Free energy of the Ising antiferromagnet on the CdSO₄ net

The infinite CdSO₄ net has sites A and B in each cell (x,y,z). The bonds are A–A(0,1,0), A–B, A–B(0,0,−1), B–B(1,0,0) and their translates, where a bare letter means cell 0. Each site has a spin + or −, and δᵢⱼ is 1 for equal spins and 0 otherwise. The Boltzmann weight has a factor (3/5)^δᵢⱼ for each bond. Up to a shift of the energy's zero, that is H = −ΣJσᵢσⱼ with βJ = −0.255. Z sums these weights on a box of N sites with free boundaries. Bound p = lim (ln Z)/N, which is −βf per site.

Bounds are rounded outwards (lower ones down, upper ones up). Gaps and percentages come from the printed numbers.

Take the uniform product state. By Gibbs–Bogoliubov, p is at least any state's entropy plus its mean log weight, here ln 2 + ln(3/5), so p ≥ 0.1823.

Order the sites by z, then y, then x, then letter, and write the weight as a product of one factor W per site, which depends on that site and on a few earlier ones, its shield. Summing over the last site turns its W into a number R(shield), and so on backwards, so each site multiplies Z by between min R and max R. Moving a positive factor from some sites in one W to their translates in another leaves p unchanged, and can make R more even. Each site is numbered 0, and its shield 1, 2, … is the first k of its list.
A: A(0,−1,0), B(0,0,−1), B(−1,0,0), B(0,1,−1), B(0,2,−1), B(0,−1,0), A(1,−1,0), B(1,0,−1), B(0,3,−1), B(1,1,−1), B(1,−1,0), A(−1,0,0), B(−1,1,−1), A(2,−1,0)
B: A, B(−1,0,0), B(0,−1,0), A(1,−1,0), B(1,0,−1), B(1,−1,0), B(1,1,−1), B(0,−2,0), A(2,−1,0), B(2,0,−1), B(2,−1,0), B(2,1,−1), B(1,−2,0), B(0,1,−1)
Shield states are listed up to reversing all spins.

With nothing moved, only the sites that interact with site 0 matter.
A: W = (3/5)^(δ₀₁ + δ₀₂), so R(++) = 9/25 + 1 = 34/25, R(+−) = 2×3/5 = 6/5.
B: W = (3/5)^(δ₀₁ + δ₀₂), so R(++) = 9/25 + 1 = 34/25, R(+−) = 2×3/5 = 6/5.
Hence 6/5 × 6/5 ≤ e^(2p) ≤ 34/25 × 34/25, and 0.182 ≤ p ≤ 0.308.

At k = 3, move factors from 1,2 of B to 0,3 of A.
A: W = (3/5)^(δ₀₁ + δ₀₂) · (8/7)^δ₀₃, so R(+++) = 72/175 + 1 = 247/175, R(++−) = 9/25 + 8/7 = 263/175, R(+−+) = R(+−−) = 24/35 + 3/5 = 9/7.
B: W = (3/5)^(δ₀₁ + δ₀₂) · (7/8)^δ₁₂, so R(+++) = R(++−) = 63/200 + 7/8 = 119/100, R(+−+) = R(+−−) = 2×3/5 = 6/5.
Hence 9/7 × 119/100 ≤ e^(2p) ≤ 263/175 × 6/5, and 0.212 ≤ p ≤ 0.295.

At k = 4, move factors from 1,2 of A to 0,4 of A; 2,4 of A to 3,0 of B and 1,2 of B to 0,3 of A.
A: W = (3/5)^(δ₀₁ + δ₀₂) · (17/15)^(δ₀₄ − δ₁₂) · (19/18)^δ₂₄ · (9/8)^δ₀₃, so R(++++) = 1.359, R(+++−) = 1.357, R(++−+) = 1.428, R(++−−) = 0.318 + 1.125 = 1.443, R(+−++) = 1.365, R(+−+−) = 1.430, R(+−−+) = 0.680 + 0.675 = 1.355, R(+−−−) = 1.441.
B: W = (3/5)^(δ₀₁ + δ₀₂) · (18/19)^δ₀₃ · (8/9)^δ₁₂, so R(++++) = R(+++−) = 0.303 + 0.889 = 1.192, R(++−+) = R(++−−) = 0.320 + 0.842 = 1.162, and otherwise R = 1.168.
Hence, rounding outwards, 1.355 × 1.162 ≤ e^(2p) ≤ 1.443 × 1.193, and 0.226 ≤ p ≤ 0.272.

At k = 5, move factors from 1,2 of A to 0,4 of A; 1,4 of A to 0,5 of A; 1,3 of A to 4,0 of B; 2,3 of A to 5,0 of B; 2,4 of A to 3,0 of B and 1,2 of B to 0,3 of A.
A: W = (3/5)^(δ₀₁ + δ₀₂) · (62/55)^(δ₀₄ − δ₁₂) · (38/39)^(δ₀₅ − δ₁₄) · (44/43)^δ₁₃ · (36/35)^δ₂₃ · (33/32)^δ₂₄ · (69/62)^δ₀₃, so R(+++++) = 1.423, R(++++−) = 1.409, R(+++−+) = 1.417, R(+++−−) = 1.400, R(++−++) = 1.416, R(++−+−) = 0.381 + 1.018 = 1.399, R(++−−+) = 0.311 + 1.113 = 1.424, R(++−−−) = 1.404, R(+−+++) = 1.400, R(+−++−) = 1.404, R(+−+−+) = 1.400, R(+−+−−) = 1.400, R(+−−++) = 1.401, R(+−−+−) = 1.401, R(+−−−+) = 1.419, R(+−−−−) = 1.414.
B: W = (3/5)^(δ₀₁ + δ₀₂) · (43/44)^δ₀₄ · (35/36)^δ₀₅ · (32/33)^δ₀₃ · (62/69)^δ₁₂, so R(+++++) = 0.298 + 0.899 = 1.197, R(++++−) = 1.180, R(+++−+) = 1.183, R(+++−−) = 1.167, R(++−++) = 1.179, R(++−+−) = 1.163, R(++−−+) = 1.166, R(++−−−) = 0.323 + 0.828 = 1.151, R(+−+++) = R(+−−−−) = 1.153, R(+−++−) = R(+−−−+) = 1.152, R(+−+−+) = R(+−−+−) = 1.152, R(+−+−−) = R(+−−++) = 1.152.
Hence, rounding outwards, 1.399 × 1.151 ≤ e^(2p) ≤ 1.425 × 1.197, and 0.238 ≤ p ≤ 0.267.

Next, arbitrary moved factors are optimized for each side separately, the lower one by a local search. The upper bound is then the Markov entropy decomposition, which replaces the entropy per site by that of a site given its shield. Gaps are relative to Δ = p − 0.1823, the gain over uniformly random states, which is 0.0652 at the midpoint of the best bounds.
k | shield states | p ≥ | p ≤ | gap/Δ | time
2 | 4 | 0.182 | 0.308 | 193% | 0.09 s
3 | 8 | 0.214 | 0.292 | 120% | 0.1 s
4 | 16 | 0.233 | 0.267 | 52% | 0.1 s
5 | 32 | 0.241 | 0.258 | 26% | 0.1 s
6 | 64 | 0.241 | 0.256 | 23% | 0.2 s
8 | 256 | 0.242 | 0.254 | 18% | 0.3 s
10 | 1,024 | 0.2446 | 0.2506 | 9.2% | 0.9 s
12 | 4,096 | 0.2448 | 0.2503 | 8.4% | 5 s
14 | 16,384 | 0.2451 | 0.2498 | 7.2% | 31 s

Adding B(0,1,−1) for A and A(1,−1,0) for B at k = 4 divides the gap by 2.3, while adding B(0,−1,0) for A and B(1,−1,0) for B at k = 6 removes 12% of it. The table's lower bounds first beat the product state's at k = 3. The Bethe approximation, 0.2469, is not excluded by the bounds. At k = 8, the upper bound is 0.308 with nothing moved, no better with one-site factors and 0.254 with pairs, as with all factors.

The local distribution that attains the k = 14 upper bound has, uncertified, ⟨δᵢⱼ⟩ = 0.360, against 0.500 in the product state. With the weight (3/5)^(δᵢⱼ) changed to w^(δᵢⱼ), the bounds on p are these.
w | product state ≥ | k = 8 ≥ | k = 8 ≤
1/4 | 0.003 | −0.364 | 0.006
2/5 | 0.027 | −0.054 | 0.057
1/2 | 0.075 | 0.104 | 0.143
3/5 | 0.182 | 0.242 | 0.254
2/3 | 0.287 | 0.3267 | 0.3309
3/4 | 0.405 | 0.4256 | 0.4267
5/6 | 0.510 | 0.51905 | 0.51921